The saturation field of a Heisenberg magnet on an infinite decorated chain of three sites per cell

Site i has spin sᵢ and spin vector Sᵢ (ħ = 1). H is the sum of h over all shifts of the site numbers by multiples of 3. When −BΣᵢ Sᵢᶻ is added, the fully polarized state is a ground state exactly when B ≥ B*. Enclose B* for
  (a) h = 2S₁·S₂ + 3S₁·S₃ + 3S₁·S₅ + 3S₂·S₃ + 3S₂·S₆ + 3S₃·S₆, with spin 3/2 on sites 1 and 2; 2 on site 3
  (b) h = S₁·S₂ + S₁·S₃ + S₁·S₅ + 3S₂·S₃ + 2S₂·S₆ + S₃·S₆, with all spins 1/2
  (c) h = S₁·S₂ + S₁·S₃ + S₁·S₅ + S₂·S₃ + S₂·S₆ + S₃·S₆, with spin 3/2 on sites 1 and 2; 2 on site 3
  (d) h = S₁·S₂ + 2S₁·S₃ + S₁·S₅ + 2S₂·S₃ + S₂·S₆ + 4S₃·S₆, with all spins 1

Bounds are rounded outwards (lower ones down, upper ones up). Percentages come from the rounded numbers as printed.

(a) Put nᵢ = sᵢ − Sᵢᶻ ≥ 0 and let J be the couplings. Counted from the polarized state, the energy is Σ Jnᵢnⱼ + Σ (B − Σⱼ Jsⱼ)nᵢ plus the transverse exchange. With |A|² = A†A, that exchange is the cross part of W/2, where
  W = 2|S₁⁺ + S₂⁺|² + (3/4)|4S₁⁺ + S₃⁺|² + 3|S₁⁺ + S₅⁺|² + 3|S₂⁺ + S₃⁺ + S₆⁺|² + translates.
The rest of W is Σ κᵢSᵢ⁻Sᵢ⁺, and Sᵢ⁻Sᵢ⁺ = nᵢ(2sᵢ + 1 − nᵢ) ≤ 2sᵢnᵢ. Both W and Σ Jnᵢnⱼ are nonnegative and can be dropped. So no number of flips lowers the energy once B ≥ Σⱼ Jsⱼ + κᵢsᵢ at every site:
site | Σⱼ Jsⱼ | κᵢ | field
1 | 27/2 | 2 + 12 + 3 = 17 | 39
2 | 39/2 | 2 + 3 + 3 = 8 | 63/2
3 | 51/2 | 3/4 + 3 + 3 = 27/4 | 39
So B* ≤ 39.

One magnon, made by Σ uᵢSᵢ⁻, lowers the energy if B < Σ Jsᵢsⱼ(uᵢ − uⱼ)²/Σ sᵢuᵢ². With u = (−1, 0, 4), changing sign from cell to cell,
  B* ≥ [(45/4)·1² + 9·5² + 18·4² + 12·8²]/[(3/2)·1² + 2·4²] = 5169/134 ≥ 38.5746.

Hence 38.5746 ≤ B* ≤ 39, a gap of 1.1% of the lower bound.

(b) Now
  W = (1/4)|4S₁⁺ + S₅⁺|² + (5/14)|S₂⁺ + S₃⁺|² + (5/14)|S₂⁺ + S₆⁺|² + |S₁⁺ + S₂⁺ + S₃⁺|² + (2/7)|2S₂⁺ + S₃⁺ + S₆⁺|² + (5/28)|3S₂⁺ + 2S₃⁺ + 2S₆⁺|² + translates.
It is enough that B reach these fields:
site | Σⱼ Jsⱼ | κᵢ | field
1 | 3/2 | 4 + 1 = 5 | 4
2 | 7/2 | 1/4 + 5/14 + 5/14 + 1 + 8/7 + 45/28 = 33/7 | 41/7
3 | 4 | 5/14 + 5/14 + 1 + 2/7 + 2/7 + 5/7 + 5/7 = 26/7 | 41/7
So B* ≤ 41/7.

With u = (−1, 6, −5) in every cell,
  B* ≥ [(1/2)·7² + (1/4)·4² + (5/4)·11²]/[(1/2)·1² + (1/2)·6² + (1/2)·5²] = 719/124 ≥ 5.7983.

Hence 5.7983 ≤ B* ≤ 5.8572, a gap of 1.0% of the lower bound.

(c) Now
  W = (1/6)|2S₁⁺ + 3S₂⁺|² + (1/4)|4S₁⁺ + S₃⁺|² + (1/6)|2S₁⁺ + 3S₅⁺|² + |S₂⁺ + S₃⁺ + S₆⁺|² + translates.
It is enough that B reach these fields:
site | Σⱼ Jsⱼ | κᵢ | field
1 | 5 | 2/3 + 4 + 2/3 = 16/3 | 13
2 | 7 | 3/2 + 3/2 + 1 = 4 | 13
3 | 17/2 | 1/4 + 1 + 1 = 9/4 | 13
So B* ≤ 13.

With u = (−1, 0, 4), changing sign from cell to cell,
  B* ≥ [(9/2)·1² + 3·5² + 6·4² + 4·8²]/[(3/2)·1² + 2·4²] = 863/67 ≥ 12.8805.

Hence 12.8805 ≤ B* ≤ 13, a gap of 0.93% of the lower bound.

(d) Now
  W = (5/12)|4S₁⁺ + S₃⁺|² + |S₁⁺ + S₅⁺|² + (1/6)|4S₂⁺ + S₃⁺|² + 3|S₃⁺ + S₆⁺|² + (1/9)|3S₁⁺ + 3S₂⁺ + S₃⁺|² + |S₂⁺ + S₃⁺ + S₆⁺|² + translates.
It is enough that B reach these fields:
site | Σⱼ Jsⱼ | κᵢ | field
1 | 4 | 20/3 + 1 + 1 = 26/3 | 38/3
2 | 5 | 1 + 8/3 + 1 + 1 = 17/3 | 32/3
3 | 13 | 5/12 + 1/6 + 3 + 3 + 1/9 + 1 + 1 = 313/36 | 781/36
So B* ≤ 781/36.

With u = (−1, 0, 8), changing sign from cell to cell,
  B* ≥ [2·1² + 2·9² + 3·8² + 4·16²]/[1² + 8²] = 276/13 ≥ 21.2307.

Hence 21.2307 ≤ B* ≤ 21.6945, a gap of 2.2% of the lower bound.